The spin of four strongly repelling electrons on a wheel with 8 spokes

The nine sites have one orbital each, and the 16 bonds are 1–2–…–9, 1–8, 1–9, 2–9, 3–9, 4–9, 5–9, 6–9 and 7–9. The Hamiltonian is H = −t Σ hᵢⱼ + U Σ nᵢ↑nᵢ↓, where hᵢⱼ = Σσ (c†ᵢσ cⱼσ + h.c.) hops along a bond. Here t = −1, so energies are in units of |t|.

This finite Hubbard model holds four electrons, and E(S) is its lowest energy with total spin S. Which spin does the ground state have at large U, and from which U on can that be proved?

Each U that suffices for the proof is rounded up (after a tiny safety margin that can shift even round values), and any U up to which a trial state wins is rounded down. Ratios come from the printed numbers.

The one-electron levels are −2 (twice), −1.4142 (twice), 0 (twice), 1.4142 (twice) and 4. The fully polarized state fills the lowest four, for an energy of −6.8284 at any U. Let T be the hopping, P project on states with no doubly occupied site, and Q = 1 − P. At U = ∞ only PTP is left.

S | multiplets in P | in Q | lowest of T | lowest of PTP
0 | 252 | 288 | −8.0000 | −6.1800
1 | 378 | 252 | −7.4142 | −6.5086
2 | 126 | 0 | −6.8284 | −6.8284

The quintet wins at U = ∞, and since that state feels no repulsion, its energy E* ≈ −6.8284 is an upper bound at every U. For another spin, let γ be the height of PTP above E*, and κ the depth of T below E*, so that Q(H − E*)Q ≥ U − κ. With B = QTP, the Schur complement shows that this spin lies above E* once U > κ + ‖B(PTP − E*)⁻¹B†‖, and more crudely once U > κ + ‖B‖²/γ. For S = 1 the crude value is about 0.5858 + 21.08/0.3198. Keeping all of QHQ gives the exact U at which the spin passes E*. Each value is rounded up and verified (0.6 s in all), and covers every larger U.

S | κ | γ | ‖B‖² | U that suffices: crude | with the resolvent | with all of QHQ
0 | 1.1716 | 0.6484 | 26.71 | 42.4 | 7.21 | 2.58
1 | 0.5858 | 0.3198 | 21.08 | 66.6 | 8.17 | 4.36

So the ground state is a quintet for every U ≥ 4.36. The crude test asks for 15 times that, and the resolvent for 1.87 times. A trial state with S = 1 beats E* at U = 4.35 and below. Uncertified values of E(S) − E*, for the spins that depend on U, are:

U | S = 0 | S = 1
0.5 | −0.858 | −0.454
1 | −0.581 | −0.348
2 | −0.119 | −0.194
5 | 0.214 | 0.031
10 | 0.392 | 0.157

Other electron numbers N < 9 go the same way, where no spin has over 2600 multiplets.

N | E* | other S | κ | γ | ‖B‖² | U with the resolvent | with all of QHQ
2 | −4.0000 (S = 1) | 0 | 0.0000 | 0.2991 | 19.40 | 4.01 | 0.01
3 | −5.5306 (S = 1/2) | 3/2 | −0.1164 | 0.1164 | 0.00 | 0 | 0
5 | −7.0721 (S = 3/2) | 1/2 | 2.3421 | 0.1768 | 27.36 | 21.3 | 16.2
5 | the same | 5/2 | −0.2437 | 0.2437 | 0.00 | 0 | 0